Random springs in a harmonic cross-linked ladder: the zero-point energy

Atoms of mass 1 on the infinite cross-linked ladder (two legs, with both diagonals in every square) have one displacement x each. A site has 2 leg bonds, 1 rung bond and 2 diagonal bonds. A bond costs ½K(x_i − x_j)², with K = 1 (leg), 1 (rung) and 2 (diagonal). Independently, with probability 1/2, each leg bond has its stiffness multiplied by 9.
Bound the quantum ground-state energy per atom, e, with ħ = 1.

Bounds and ranges, including those in percent, are rounded outwards (lower ends down, upper ends up). Gaps and other percentages come from the printed bounds.

Let ξ = 1 or 9 be the factor on a leg bond's stiffness, so that ξ_k = ⟨ξᵏ⟩ = 5, 41, 365, 3281. With D the force-constant matrix in mass-weighted coordinates, e = ½ tr √D per atom. This is 1.25560 to 1.25565 if every ξ = 1, and 2.25189 to 2.25198 if every ξ = 9. It is jointly concave in the ξ's and, as a trace norm, jointly convex in their square roots. By Jensen's inequality, the uniform crystal with ξ = 5 gives e ≤ 1.834, and that with ξ = 4 = ⟨√ξ⟩² gives e ≥ 1.710. Raising one ξ lowers D^(−1/2), and with it the slope of e in any other, so e is also concave in the probability. Two pure domains thus give e ≥ 1/2 × 1.25560 + 1/2 × 2.25189 ≥ 1.753.

At most μ₀ = 1 mode per atom can have ω > 0. The moments μ_k = tr Dᵏ per atom are sums over closed walks on the springs. Staying on one has the weight K(1/m_i + 1/m_j), and stepping to another at the same atom ±K/m. Using one leg bond j times brings a factor ξ_j:
μ₁ = 5 + 2ξ₁ = 15
μ₂ = 34 + 20ξ₁ + 4ξ₂ + 2ξ₁² = 348
μ₃ = 260 + 180ξ₁ + 60ξ₂ + 30ξ₁² + 8ξ₃ + 12ξ₁ξ₂ = 9750
μ₄ = 2120 + 1600ξ₁ + 680ξ₂ + 400ξ₁² + 160ξ₃ + 240ξ₁ξ₂ + 16ξ₄ + 32ξ₁ξ₃ + 18ξ₂² + 4ξ₁²ξ₂ = 300854

Now 2e sums ω over the modes, and μ_k sums ω²ᵏ. By Hölder's inequality, e ≤ ½√(μ₀μ₁) ≤ 1.9365 and e ≥ ½√(μ₁³/μ₂) ≥ 1.5571. Polynomials that are nonnegative for ω ≥ 0 and have no odd power beyond ω, summed over the modes, do better:
(ω − 3)²(ω − 5)²(ω² + 16ω + 79) = ω⁶ − 83ω⁴ + 3811ω² − 15360ω + 17775 ≥ 0, so 30720e ≤ 17775μ₀ + 3811μ₁ − 83μ₂ + μ₃, or e ≤ 1.8167.
ω(ω − 4)²(ω − 6)²(31ω³ + 620ω² + 4444ω + 12000) = 31ω⁸ − 3368ω⁶ + 137968ω⁴ − 3200256ω² + 6912000ω ≥ 0, so 13824000e ≥ 3200256μ₁ − 137968μ₂ + 3368μ₃ − 31μ₄, or e ≥ 1.7001.

Such polynomials with n double roots need the moments up to μ_2n, and the best roots are Gauss nodes. The moments are exact, from an expansion in the fluctuations of ξ with the listed number of terms.
n | μ_2n/μ_(2n−1) | terms | e ≥ | e ≤ | gap/upper bound | seconds from n − 1 to n
2 | 30.9 | 45 | 1.713 | 1.812 | 5.5% | 0.002
3 | 33.8 | 173 | 1.745 | 1.792 | 2.6% | 0.002
4 | 35.4 | 608 | 1.7548 | 1.7822 | 1.5% | 0.004
5 | 36.4 | 1985 | 1.7609 | 1.7783 | 0.98% | 0.009
6 | 37.2 | 6178 | 1.7641 | 1.7763 | 0.69% | 0.02
8 | 38.1 | 54810 | 1.7673 | 1.7743 | 0.39% | 0.3
10 | 38.7 | 456379 | 1.7688 | 1.7734 | 0.26% | 3
12 | 39.2 | 3660696 | 1.7697 | 1.7730 | 0.19% | 23
In all, 1.7697 ≤ e ≤ 1.7730.

The random mixture lies 0.9% to 1.1% above two pure domains. At other probabilities, with n = 11:
probability | μ₁ | μ₂ | e ≥ | e ≤ | excess over domains
0.1 | 8.6 | 112.48 | 1.3590 | 1.3628 | 0.2% to 0.6%
0.25 | 11 | 196 | 1.5152 | 1.5193 | 0.6% to 1.0%
0.75 | 19 | 516 | 2.0147 | 2.0181 | 0.5% to 0.8%
0.9 | 21.4 | 624.48 | 2.15728 | 2.16023 | 0.2% to 0.4%